Bounds on the magnetization curve of the spin-3/2 Heisenberg antiferromagnet on the anisotropic honeycomb lattice, J = (1, 1/2)

Spins 3/2 sit on the infinite anisotropic honeycomb lattice. Its 2D cell has two sites (A1, A2), and A2(−1,0) is A2 shifted by (−1,0) cells. Each cell's three bonds form two symmetry classes:
class 1, J₁ = 1: A1–A2, A1–A2(−1,0) (making chains)
class 2, J₂ = 1/2: A1–A2(0,−1) (making dimers)
H = Σ J Sᵢ·Sⱼ − h Σ Sᶻᵢ counts each bond once, with ħ = 1. Bound the ground-state energy per site e at every h ≥ 0, and the field h* at which all spins become polarized.

Decimal bounds and ranges are rounded outwards (lower ends down, upper ends up). Gaps and the trial energy's size come from the rounded bounds.

Let c₁, c₂ be the mean of ⟨S·S⟩ over each class, and m that of ⟨Sᶻ⟩. Then e = c₁ + (1/4)c₂ − hm. A piece with total spin T has Tᶻ ≤ T, so any rising line under its levels, plotted against T, is an operator inequality in Tᶻ. Averaged over the piece's symmetry copies, it holds for these means in any state. S₁, S₂, … are a piece's spins as listed, and a sum of spins shares its letter with its quantum number.

The bond A1–A2 has levels −15/4, −11/4, −3/4, 9/4 at T = 0, 1, 2, 3, so c₁ ≥ max[−15/4, 2m − 15/4, 4m − 19/4, 6m − 27/4].
The bond A1–A2(0,−1) likewise gives c₂ ≥ max[−15/4, 2m − 15/4, 4m − 19/4, 6m − 27/4].
(a) On the three-arm star {A1, A2, A2(−1,0), A2(0,−1)}, K = S₂+S₃+S₄ and T = S₁+K give S₁·K = (1/2)T(T+1) − (1/2)K(K+1) − 15/8. Its lowest level for each T is −15/4, −21/4, −27/4, −33/4, −17/4, 3/4, 27/4 at T = 0, 1, 2, 3, 4, 5, 6, and Tᶻ averages to 4m. So
  2c₁ + c₂ ≥ max[−33/4, 16m − 81/4, 20m − 97/4, 24m − 117/4].
(b) On the two-arm star {A1, A2, A2(−1,0)}, K = S₂+S₃ and T = S₁+K give S₁·K = (1/2)T(T+1) − (1/2)K(K+1) − 15/8. Its lowest level for each T is −9/2, −6, −7/2, 0, 9/2 at T = 1/2, 3/2, 5/2, 7/2, 9/2, and Tᶻ averages to 3m. So
  2c₁ ≥ max[−6, (15/2)m − 39/4, (21/2)m − 49/4, (27/2)m − 63/4].

Minimizing e under these, with c₁ ≤ 9/4, c₂ ≤ 9/4 and |m| ≤ 3/2, gives a broken line:
h | optimal c₁, c₂ | optimal m | e ≥
0 to 1 | −3, −9/4 | 3/8 | −57/16 − (3/8)h
1 to 5 | −11/4, −11/4 | 1/2 | −55/16 − (1/2)h
5 to 15/2 | −3/4, −3/4 | 1 | −15/16 − h
above 15/2 | 9/4, 9/4 | 3/2 | 45/16 − (3/2)h
As e is concave in h, and its slope is at least −3/2, only the corners need proof, each by a positive combination of the inequalities:
  h = 0: e = (1/4)(2c₁ + c₂) + (1/2)c₁ ≥ −33/16 − 3/2 = −57/16
  h = 1: e = (1/2)(c₁ − 2m) + (1/4)(2c₁ + c₂) ≥ −15/8 − 33/16 = −63/16
  h = 5: e = (c₁ − 4m) + (1/4)(c₂ − 4m) ≥ −19/4 − 19/16 = −95/16
  h = 15/2: e = (c₁ − 6m) + (1/4)(c₂ − 6m) ≥ −27/4 − 27/16 = −135/16

Trial states give upper bounds. In the cone state the spins have azimuth 0° at A1, 180° at A2 in every cell, and one polar angle θ. So e ≤ −(45/16) sin²θ + (45/16) cos²θ − (3/2)h cos θ, which is least at cos θ = (2/15)h, up to 1.
State 1 has A1 down and the rest up: c₁ = −9/4, c₂ = −9/4 and m = 0, so e ≤ −45/16.
State 2 has all spins up: c₁ = 9/4, c₂ = 9/4 and m = 3/2, so e ≤ 45/16 − (3/2)h.

The pieces are added one at a time below. Gaps are relative to 2.812, the size of the trial energy at h = 0. The last column is what the inequalities allow once e is at most the trial energy, before that is rounded.
h | e ≥ from bonds | with (a) | with (b) | e ≤ | gap | m over its saturated value
0 | −4.688 | −3.938 | −3.563 | −2.812 (state 1) | 27% | ≤ 0.42
2 | −4.688 | −4.438 | −4.438 | −3.212 (cone) | 44% | ≤ 0.61
4 | −5.438 | −5.438 | −5.438 | −4.412 (cone) | 36% | 0.14 to 0.77
6 | −6.938 | −6.938 | −6.938 | −6.412 (cone) | 19% | 0.33 to 0.90

Above h = 15/2 the lower bound equals the polarized state's energy, so h* ≤ 15/2 = 7.5. The cone is lower than that state up to h = 15/2. So h* = 15/2 exactly.